Quantum Max Cut on a graph with 7 vertices and 10 edges

On 7 qubits, hᵢⱼ = (1 − SWAPᵢⱼ)/2 projects on a singlet. Bound the top eigenvalue λ of Σ hᵢⱼ over the 10 edges 1–2, 1–5, 2–3, 2–6, 3–4, 4–5, 4–6, 5–6, 5–7, 6–7.

Bounds are rounded outwards (lower ones down, upper ones up). Percentages come from the printed bounds, and the share of λ that the matching achieves is rounded down.

Any state's score bounds λ from below. A maximum cut, {1,3,6,7} | {2,4,5}, misses 4–5, 6–7, and scores 8/2 as a product state. Singlets on the matching 2–6, 3–4, 5–7 leave 1/4 on the other edges, and score 3 + 7/4 = 4.75.

From above, a star of d edges has Σh ≤ (d+1)/2, so the positive parts of 2⟨h⟩ − 1 form a fractional matching. Its dual, yᵢ + yⱼ ≥ 1 with y = 1/2 on every vertex, gives λ ≤ (10 + 3.5)/2 = 6.75.

Squares of Hermitian operators are nonnegative, and expand by h² = h and {hᵢⱼ, hᵢₖ} = (hᵢⱼ + hᵢₖ − hⱼₖ)/2.
  (4 − 2h₁₂ − 3h₁₅)² = 16 − 9h₁₂ − 12h₁₅ − 3h₂₅, weight 10
  (2 − (h₁₂ + h₂₃ + h₂₆))² = 4 − 2(h₁₂ + h₂₃ + h₂₆) − 0.5(h₁₃ + h₁₆ + h₃₆), weight 96
  (3 − 2(h₂₃ + h₃₄))² = 9 − 6(h₂₃ + h₃₄) − 2h₂₄, weight 15
  (7 − 4(h₃₄ + h₄₆) − 3h₄₅)² = 49 − 26(h₃₄ + h₄₆) − 21h₄₅ − 6(h₃₅ + h₅₆) − 8h₃₆, weight 7
  (7 − 4h₁₅ − 3(h₄₅ + h₅₇) − h₅₆)² = 49 − 26h₁₅ − 21(h₄₅ + h₅₇) − 8h₅₆ − 6(h₁₄ + h₁₇) − 2h₁₆ − 1.5(h₄₆ + h₆₇) − 4.5h₄₇, weight 6
  (5 − 2(h₂₆ + h₄₆) − h₅₆ − 3h₆₇)² = 25 − 10(h₂₆ + h₄₆) − 5.5h₅₆ − 13.5h₆₇ − 2h₂₄ − (h₂₅ + h₄₅) − 3(h₂₇ + h₄₇) − 1.5h₅₇, weight 9
  (3 − 2(h₅₆ + h₅₇ + h₆₇))² = 9 − 6(h₅₆ + h₅₇ + h₆₇), weight 24
The weighted sum is ≥ 0, with constant 10×16 + 96×4 + 15×9 + 7×49 + 6×49 + 9×25 + 24×9 = 1757. Dropping non-edges, each coefficient of −h should reach 282:
  1–2: 10×9 + 96×2 = 282
  1–5: 10×12 + 6×26 = 276, short by 6
  2–3: 96×2 + 15×6 = 282
  2–6: 96×2 + 9×10 = 282
  3–4: 15×6 + 7×26 = 272, short by 10
  4–5: 7×21 + 6×21 + 9×1 = 282
  4–6: 7×26 + 6×1.5 + 9×10 = 281, short by 1
  5–6: 7×6 + 6×8 + 9×5.5 + 24×6 = 283.5
  5–7: 6×21 + 9×1.5 + 24×6 = 283.5
  6–7: 6×1.5 + 9×13.5 + 24×6 = 274.5, short by 7.5
Since h ≤ 1, λ ≤ (1757 + 24.5)/282 < 6.3174.

Diagonalization certifies 5.74131 ≤ λ ≤ 5.74132. Measured from the lower end, the stars are 18% off and these squares 10%. At level k of a hierarchy, a semidefinite program finds the best sum of squares of degree-k polynomials in Paulis or swaps:
  Pauli level 1 (21 moments): λ ≤ 7.8864, 37% off
  swap level 1 (126 moments): λ ≤ 5.8501, 1.9% off
  Pauli level 2 (126 moments): λ ≤ 5.7705, 0.51% off
  swap level 2 (231 moments, 2 s): λ ≤ 5.74132, <0.001% off

Uncertified ⟨h⟩ at swap level 1 (in brackets, the top eigenstate): 0.56 (0.47) on 1–2, 0.70 (0.71) on 1–5, 0.66 (0.72) on 2–3, 0.66 (0.69) on 2–6, 0.73 (0.71) on 3–4, 0.44 (0.38) on 4–5, 0.64 (0.67) on 4–6, 0.27 (0.29) on 5–6, 0.63 (0.66) on 5–7, 0.54 (0.43) on 6–7. The relaxation puts 7.634 on the 21 pairs within {1…7}, where a total spin ≥ 1/2 allows (7 − 1)(7 + 3)/8 = 7.5. That constraint alone gives 5.8107, closing 36% of the gap.

Total spin 7/2 scores 0. For each lower total spin S, the top eigenvalue, and its bound from swap level 1 with ⟨hS²⟩ = S(S+1)⟨h⟩ imposed:
  S = 5/2, irrep [6,1], dimension 7 − 1 = 6: 2.793; bound 2.793
  S = 3/2, irrep [5,2], dimension 21 − 7 = 14: 4.711; bound 4.756
  S = 1/2, irrep [4,3], dimension 35 − 21 = 14: 5.741; bound 5.805
Only S = 1/2 has a bound reaching λ.

By the printed squares alone, the matching achieves 4.75/6.3174 ≥ 75.1% of λ. With an integral matching the star formula would read (10 + 3)/2 = 6.5, and the squares prove that too.